Moment hierarchy for the spin-1/2 XY model on a six-coordinated hexagonal net, J = (0.3, 1, 1)

Spins 1/2 with Pauli matrices X, Y, Z sit on an infinite six-coordinated hexagonal net. Its 3D cell has six sites (A1 to A6), and A5(1,1,0) is A5 shifted by (1,1,0) cells. Each cell's 18 bonds form three symmetry classes:
class 1, J₁ = 0.3: A1–A4, A1–A6, A2–A3, A2–A5, A3–A5, A4–A6 (making triangles)
class 2, J₂ = 1: A1–A5(1,1,0), A1–A5(1,1,−1), A2–A4(0,1,0), A2–A4(0,1,1), A3–A6(−2,0,0), A3–A6(−2,0,1) (making chains)
class 3, J₃ = 1: A1–A2, A1–A3(2,1,−1), A2–A6(−1,1,1), A3–A4(−1,1,0), A4–A5(0,0,−1), A5–A6(−2,−1,0) (making chains)
H = Σ J (XᵢXⱼ + YᵢYⱼ) counts each bond once. Bound the ground-state energy per site, e.

Bounds and proved ranges are rounded outwards (lower ends down, upper ends up). Gaps and percentages come from the printed numbers.

Let t₁, t₂, t₃ be the means of ⟨XX + YY⟩ over each class. Then e = 0.3 t₁ + t₂ + t₃. Averaged over spin rotations about z, a bond has ⟨XX⟩ = ⟨YY⟩ = t/2. Squares give a first bound. Products are symmetrized, so that anticommuting strings cancel, and a string outside H is bounded by ±1.
Call A1 site 0 and A4, A6, A5(1,1,0), A5(1,1,−1), A2, A3(2,1,−1) sites 1 to 6, with T₁ = X₀X₁+X₀X₂+Y₀Y₁+Y₀Y₂, T₂ = X₀X₃+X₀X₄+Y₀Y₃+Y₀Y₄ and T₃ = X₀X₅+X₀X₆+Y₀Y₅+Y₀Y₆. For V = 6.89 + 0.24 T₁ + T₂ + T₃,
  0 ≤ V² = 47.4721 + 3.3072 T₁ + 13.78 T₂ + 13.78 T₃ + 0.0576 T₁² + 0.48 T₁T₂ + 0.48 T₁T₃ + T₂² + 2T₂T₃ + T₃².
On average T₁ = 2t₁, T₂ = 2t₂, T₃ = 2t₃, T₁² ≤ 8 + 2t₁, T₁T₂ ≤ 8, T₁T₃ ≤ 8, T₂² ≤ 12, T₂T₃ ≤ 8 and T₃² ≤ 12, so 6.7296 t₁ + 27.56 t₂ + 27.56 t₃ ≥ −95.6129.
Multiplying by 0.03628 gives e ≥ −3.46884 + R, with the remainder R = 0.05586 t₁ + 0.00013 t₂ + 0.00013 t₃ (rounded away from zero). Since t₁ ≥ −2, t₂ ≥ −2 and t₃ ≥ −2, R ≥ −0.11224. So e ≥ −3.5811.

Any state bounds e from above. These repeat a unit along the given cell vectors, perhaps with commuting or disjoint gates on top, so that interval arithmetic can evaluate them on the infinite lattice.
optimized unit | repeated by | e ≤
18 unentangled spins | (1,3,0) (1,0,0) (0,0,1) | −1.7080
six spins with 18 commuting gates exp(−iθSᶻSᶻ), one a bond, in local axes | (1,0,0) (0,1,0) (0,0,1) | −1.8969
one 12-site cluster | (1,0,0) (0,1,0) (0,0,2) | −1.8351
one 12-site cluster joined by three 4-site gates | (1,1,−1) (1,0,0) (0,1,1) | −1.9008

The matrix ⟨P†Q⟩ over any list of operators is positive semidefinite in every state. A ground state averaged over symmetries keeps its energy, so entries can be equated under translations and 12 point operations, and many vanish or coincide by spin symmetries and time reversal. Optimizing over the remaining entries, or moments, is a semidefinite program, whose dual certificate is verified in interval arithmetic. The list is centred on A1, with 1 included, and reach is the sum of an operator's sites' distances from the centre, in bonds. For example, with A1, A4, A5(1,1,0), A2 as sites 0 to 3, the matrix's real part includes
P \ Q | X₀ | X₁ | X₂ | iZ₀Y₂ | iZ₀Y₃
X₀ | 1 | (1/2)t₁ | (1/2)t₂ | (1/2)t₂ | (1/2)t₃
X₁ | (1/2)t₁ | 1 | ⟨X₁X₂⟩ | 0 | 0
X₂ | (1/2)t₂ | ⟨X₁X₂⟩ | 1 | −⟨Z₀Z₂⟩ | 0
iZ₀Y₂ | (1/2)t₂ | 0 | −⟨Z₀Z₂⟩ | 1 | ⟨Y₂Y₃⟩
iZ₀Y₃ | (1/2)t₃ | 0 | 0 | ⟨Y₂Y₃⟩ | 1

rung | operators added (how many) | moments | e ≥ | relative gap to −1.9008 | uncertified t₁, t₂, t₃ | seconds
1 | X, Y, Z to reach 1 (21); H's own bond strings to reach 1 (12) | 22 | −3.0627 | 61% | −0.78, −1.41, −1.41 | <0.1
2 | X, Y, Z to reach 3 (399); H's own bond strings to reach 4 (88) | 1198 | −2.6362 | 39% | −0.33, −1.26, −1.28 | 1
3 | other Pauli strings on bonds to reach 2 (49) | 1315 | −2.1128 | 11% | −0.10, −1.05, −1.03 | 2
4 | other Pauli strings on bonds to reach 4 (308) | 3558 | −2.0954 | 10% | −0.07, −1.05, −1.03 | 14

Starting from rung 3's −2.1128, each group of operators is either dropped or extended by one shell:
operators | e ≥ if dropped | next reach (how many) | moments | e ≥ if extended
X, Y, Z | −2.6357 | not run | – | –
H's own bond strings | −2.1128 | not run | – | –
other Pauli strings on bonds | −2.6362 | 3 (245) | 2974 | −2.0957
Dropping other Pauli strings on bonds costs most, 0.5234 or 247% of that rung's gap.

Rung 4 raises the −3.5811 worked out above to −2.0954, with a separate certificate that isn't printed. So −2.0954 ≤ e ≤ −1.9008, which is 0.1928 to 0.3874 below the unentangled state's −1.7080. Diagonalizing 12 sites with periods (1,1,−1) (1,0,0) (0,1,1) gives an uncertified −1.9875. Minimizing and maximizing a mean under rung 3 and e ≤ −1.9008 bounds it too.
symmetry-averaged mean | rung 4, uncertified | best trial state | proved range
t₁ | −0.067 | 0.833 | −0.619 to 1.038
t₂ | −1.050 | −1.072 | −1.325 to −0.500
t₃ | −1.026 | −1.079 | −1.318 to −0.460
XX on A1–A4(0,1,0) (2 steps) | 0.331 | not run | −0.017 to 0.568
XX on A1–A1(0,0,1) (2 steps) | 0.471 | not run | −0.187 to 0.722
XX on A1–A2(1,0,0) (3 steps) | −0.276 | not run | −0.610 to 0.257
XX on A1–A3(1,0,0) (3 steps) | −0.274 | not run | not run

At other values of J₃, rung 3 and a state with commuting gates, its repeating unit and angles chosen afresh for each row, give these bounds, beside the rung's uncertified means:
J₃ | e ≥ | e ≤ | relative gap | t₁ | t₂ | t₃ | XX on A1–A4(0,1,0)
0.25 | −1.5552 | −1.4164 | 9.8% | −0.48 | −1.30 | −0.46 | 0.21
0.5 | −1.6862 | −1.5227 | 11% | −0.46 | −1.25 | −0.60 | 0.25
0.75 | −1.8728 | −1.6815 | 11% | −0.26 | −1.14 | −0.87 | 0.30
1.25 | −2.3825 | −2.1702 | 9.8% | −0.01 | −0.98 | −1.12 | 0.34
1.5 | −2.6692 | −2.4510 | 8.9% | 0.04 | −0.92 | −1.17 | 0.34
2 | −3.2730 | −3.0259 | 8.2% | 0.09 | −0.83 | −1.24 | 0.33